A particle in a polyiamond of 33 triangles

·· ·· ·· ·· ·· ·· ·· ▲A ·· ▲B
·· ·· ·· ·· ·· ·· ▲C ▼D ▲E ▼F
·· ▲G ·· ▲H ▼I ▲J ▼K ▲L ▼M ··
·· ▼N ▲O ▼P ▲Q ▼R ▲S ▼T ▲U ··
▼V ▲W ▼X ▲Y ▼Z ▲a ▼b ▲c ▼d ··
·· ·· ·· ·· ·· ▼e ·· ▼f ▲g ··

These equilateral triangles of side 1 are joined along their common edges. Bound the lowest eigenvalue λ₁ of the continuum −∇² with hard walls. How fast do the bounds converge?

Bounds are rounded outwards (lower ones down, upper ones up), and the tabulated levels μ are rounded down. Gaps and errors come from the printed numbers.

The area is 33√3/4, so Faber–Krahn gives λ₁ ≥ 1.271. Along the three lattice directions, chord lengths ℓ are at most (5, 5, 4) in b; (5, 4, 4) in R and S; (5, 5, 3) in Y, Z and a. Each chord costs at least π²/ℓ², |∇ψ|² is 2/3 of the three squared derivatives' sum, and no triangle, listed or not, has a smaller Σ1/ℓ² than the first, so λ₁ ≥ (2π²/3)(1/25 + 1/25 + 1/16) ≥ 0.9376.

Crouzeix–Raviart functions are linear on each triangle and match only at edge midpoints. Their lowest level μ obeys μu = 16u − 4s, where s sums u over the other edges of an edge's two triangles. By Collatz–Wielandt, the largest s/u for any positive u on the 38 inner edges bounds μ from below:

edge | u | s | s/u ≤
AD | 11 | 19 + 17 = 36 | 3.273
BF | 4 | 12 | 3.000
CD | 19 | 11 + 38 + 17 = 66 | 3.474
CK | 38 | 19 + 61 + 55 = 135 | 3.553
DE | 17 | 11 + 19 + 12 + 19 = 61 | 3.589
EF | 12 | 4 + 17 + 19 = 40 | 3.334
EM | 19 | 17 + 12 + 38 = 67 | 3.527
GN | 7 | 24 | 3.429
HI | 24 | 39 + 46 = 85 | 3.542
HP | 39 | 24 + 46 + 69 = 139 | 3.565
IJ | 46 | 24 + 61 + 80 = 165 | 3.587
JK | 61 | 38 + 46 + 80 + 55 = 219 | 3.591
JR | 80 | 46 + 61 + 88 + 91 = 286 | 3.575
KL | 55 | 38 + 61 + 38 + 60 = 197 | 3.582
LM | 38 | 19 + 55 + 60 = 134 | 3.527
LT | 60 | 55 + 38 + 77 + 44 = 214 | 3.567
NO | 24 | 7 + 46 + 33 = 86 | 3.584
OP | 46 | 39 + 24 + 33 + 69 = 165 | 3.587
OX | 33 | 24 + 46 + 19 + 28 = 117 | 3.546
PQ | 69 | 39 + 46 + 88 + 74 = 247 | 3.580
QR | 88 | 80 + 69 + 74 + 91 = 314 | 3.569
QZ | 74 | 69 + 88 + 46 + 62 = 265 | 3.582
RS | 91 | 80 + 88 + 77 + 81 = 326 | 3.583
ST | 77 | 60 + 91 + 81 + 44 = 276 | 3.585
Sb | 81 | 91 + 77 + 66 + 57 = 291 | 3.593
TU | 44 | 60 + 77 + 21 = 158 | 3.591
Ud | 21 | 44 + 30 = 74 | 3.524
VW | 6 | 19 | 3.167
WX | 19 | 33 + 6 + 28 = 67 | 3.527
XY | 28 | 33 + 19 + 46 = 98 | 3.500
YZ | 46 | 74 + 28 + 62 = 164 | 3.566
Za | 62 | 74 + 46 + 66 + 36 = 222 | 3.581
ab | 66 | 81 + 62 + 36 + 57 = 236 | 3.576
ae | 36 | 62 + 66 = 128 | 3.556
bc | 57 | 81 + 66 + 30 + 27 = 204 | 3.579
cd | 30 | 21 + 57 + 27 = 105 | 3.500
cf | 27 | 57 + 30 + 8 = 95 | 3.519
fg | 8 | 27 | 3.375

So μ ≥ 16 − 4×97/27 = 44/27, from Sb. Liu's bound 1/λ₁ ≤ 1/μ + (0.1893h)² allows for what such functions miss on triangles of side h. With h = 1 it gives λ₁ ≥ 1.539. From above, take a continuous piecewise linear ψ with these values on the lattice with h = 1/2, where dots lie on the wall:

                                 ·       ·
                               ·   ·   ·   ·
                             ·   1   ·   0   ·
                           ·   3   3   1   ·
         ·       ·   ·   ·   6   6   3   ·
       ·   ·   ·   6  10  12  11   6   ·
     ·   1   ·   8  15  18  17  11   ·
       ·   3   8  15  19  20  16   8   ·
 ·   ·   ·   6  11  16  18  17  12   5   ·
   ·   0   2   5   8  11  11   9   5   ·
     ·   ·   ·   ·   ·   4   ·   3   ·
                       ·   ·   ·   1   ·
                         ·       ·   ·   ·

With Σψ² = 4603 and Σψψ′ = 12010 over neighbouring pairs, λ₁ ≤ 32(13809 − 12010)/(13809 + 12010) ≤ 2.230. On finer meshes, the same two methods give:

h | edges | μ | lower | upper | gap/upper | time
1/2 | 175 | 1.9088 | 1.8767 | 2.2185 | 15% | 10 ms
1/4 | 746 | 1.987814 | 1.9790 | 2.0974 | 5.6% | 20 ms
1/8 | 3076 | 2.017748 | 2.01547 | 2.05839 | 2.1% | 50 ms
1/16 | 12488 | 2.02920 | 2.02862 | 2.04482 | 0.79% | 0.5 s (also bounding λ₂ to λ₅)

Given λ₂ ≥ 4.14 from the last mesh, Lehmann–Goerisch with 3477 quartic functions narrows this to 2.036628 ≤ λ₁ ≤ 2.036695.

Against λ₁ ≈ 2.03666, halving h divides the lower bound's error by 2.77, 2.72 and 2.64 in turn, and the upper bound's by 2.99, 2.80 and 2.66. The widest corners are 300°, where ψ grows as r^(3/5), so the factor should tend to 2^(6/5) = 2.30 rather than 4.